Seven spin-½ electrons on Haldane's sphere at 2l = 18 with softened Coulomb repulsion in the n = 2 level, total spin 1/2

N = 7 spin-½ electrons share the 19 orbitals of one Landau level on a sphere, a finite shell with l = 9. That is the value 2l = 3 N − 3 of Laughlin's ν = 1/3 state. With n_m the number of pairs of angular momentum 2l − m (spin triplets for odd m, singlets otherwise), and Haldane's pseudopotentials V_m as coefficients,
H = 0.4355 n₀ + 0.3891 n₁ + 0.3688 n₂ + 0.3494 n₃ + 0.3314 n₄ + 0.3105 n₅ + 0.291 n₆ + 0.2747 n₇ + 0.2613 n₈ + 0.2505 n₉ + 0.2417 n₁₀ + 0.2345 n₁₁ + 0.2288 n₁₂ + 0.2241 n₁₃ + 0.2204 n₁₄ + 0.2176 n₁₅ + 0.2156 n₁₆ + 0.2143 n₁₇ + 0.2136 n₁₈.
These are the rounded values for 1/√(r² + 1) (in units of e²/εℓ) in the n = 2 Landau level, with r the chord in magnetic lengths ℓ and radius √7. There is no neutralizing background. Bound the lowest energy E with total spin S = 1/2.

Bounds are rounded outwards (lower ones down, upper ones up), and the certificate's constant down. Gaps come from the printed numbers.

The 19 numbers n_m ≥ 0 sum to 21, of which S(S + 1)/2 + 3N(N − 2)/8 = 27/2 are triplets. Spread evenly over the pair states they give 6.518, the mean energy of all 1,767,456 states with S = S_z = 1/2. The best S = 1/2 vector in 109,138 occupation states (42 s) gives E ≤ 6.099. Gaps to the upper bound are given as shares of the 0.419 gained below that mean.

Minimizing ⟨H⟩ over mean n_m, under conditions that every state obeys, bounds E from below. The rank-k density multipole has the square G_k = 7 + 2 Σ R_k(m) n_m ≥ 0, where the 6j symbol in R_k(m) = 19(−1)^m{9 9 18−m; 9 9 k} makes it a polynomial in x = (18 − m)(19 − m)/180 − 1: R₁ = x, R₂ = (180 x² + x − 60)/119. The spin density gives G′_k = 21 + 2 (Σ_triplet − 3 Σ_singlet) R_k n_m ≥ 0.
With G₁ alone, the minimum 6.021 has n₁ = 33/29, n₆ = 7.5 and n₇ = 717/58, where R₁ ≈ 0.700, −0.133, −0.267 and G₁ = 0.
With G₁ and G₂ alone, the minimum 6.041 has n₁ ≈ 4.24, n₇ = 400/87, n₈ = 7.5 and n₉ ≈ 4.66, where R₂ ≈ 0.243, −0.399, −0.279, −0.130 and G₁ = G₂ = 0.
With G₁, …, G₅ alone, the minimum 6.063 has n₁ ≈ 2.89, n₃ ≈ 3.00, n₇ ≈ 2.40, n₈ ≈ 5.83, n₉ ≈ 5.22 and n₁₀ ≈ 1.67, where R₅ ≈ −0.470, 0.327, −0.351, −0.315, −0.126, 0.127 and G₁ = G₂ = G₄ = G₅ = 0.
Each row gives the bound, and the multipole that its minimum violates most (relative to its constant term), both from unrounded n_m.
conditions | E ≥ | gap | worst multipole | time
G_k, k ≤ 1 | 6.021 | 19% | G₂ = −9.5 | 1 ms
G_k, k ≤ 2 | 6.041 | 14% | G₅ = −6.1 | 1 ms
G_k, k ≤ 3 | 6.041 | 14% | G₅ = −6.1 | 2 ms
G_k, k ≤ 4 | 6.041 | 14% | G₅ = −6.1 | 2 ms
G_k, k ≤ 5 | 6.063 | 8.6% | G₈ = −0.84 | 3 ms
G_k, k ≤ 6 | 6.063 | 8.6% | G₈ = −0.84 | 3 ms
G_k, k ≤ 8 | 6.063 | 8.6% | all ≥ 0 | 3 ms
all G_k, G′_k | 6.063 | 8.6% | all ≥ 0 | 30 ms
Onsager's choice, subtracting the potential's own multipole expansion, gives 6.022 (gap 18%).

A rounded certificate for the full linear program subtracts
0.058 G₁ + 0.0026 G₂ + 0.0001 G₄ + 0.0036 G₅ + 0.0002 G₈
from H, leaving the constant −0.45150 and pair energies ≥ 0.31016. So E ≥ 21·0.31016 − 0.45150 ≥ 6.061. The best trial state's excess of 0.038 over that sits, by unrounded values, in G₅ (38%), G₂ (13%), n₁₃ (10%), n₁₄ (7%), n₅ (5%) and n₁₂ (5%), with the other 22% in smaller terms. The unrounded certificate, which isn't printed, proves the stronger 6.063.

For cubic O, O†O + OO† has no three-body part, so it constrains the n_m too. Its positivity for O = a†a†a† (T1: 49 blocks up to 6×6, 70 ms) leaves the bound as it is. Adding O = a†a†a (T2: 55 blocks up to 19×19, 0.2 s) gives 6.078 (gap 5.0%). In all, 6.078 ≤ E ≤ 6.099, with the lower bound from the run with T2, whose own certificate isn't printed.

The mean n_m for m ≤ 9 at each optimum, and the structure factor from all the unrounded n_m (uncertified):
m | x | spread evenly | linear program | + T1, T2 | best trial
0 | 0.90 | 1.46 | 0 | 0.00 | 0.01
1 | 0.70 | 2.76 | 2.93 | 3.23 | 2.99
2 | 0.51 | 1.30 | 0.17 | 0.06 | 0.27
3 | 0.33 | 2.45 | 2.50 | 1.23 | 1.33
4 | 0.17 | 1.14 | 0 | 0.47 | 0.87
5 | 0.01 | 2.13 | 0 | 0.91 | 1.88
6 | −0.13 | 0.99 | 1.96 | 2.31 | 1.86
7 | −0.27 | 1.82 | 0 | 3.67 | 2.58
8 | −0.39 | 0.83 | 4.98 | 2.34 | 1.86
9 | −0.50 | 1.50 | 8.07 | 2.64 | 2.58
G_k/7 for k = 1, …, 12, linear program: 0, 0, 2.33, 0, 0, 1.95, 0.66, 0, 1.35, 0.96, 0.11, 1.05.
+ T1, T2: 0.00, 0.10, 2.04, 0.38, 0.26, 0.93, 0.84, 0.84, 0.68, 0.84, 1.13, 0.99.
Best trial: 0.003, 0.26, 1.66, 0.50, 0.56, 0.78, 0.79, 0.83, 0.91, 0.89, 0.90, 1.00.

The same conditions, spin by spin:
S | E ≥ | E ≤
1/2 | 6.078 | 6.099
3/2 | 6.077 | 6.097
5/2 | 6.077 | 6.098
7/2 | 6.079 | 6.095
No spin is excluded for the ground state. A Zeeman term −B S_z forces S = 7/2 when B > 0.018.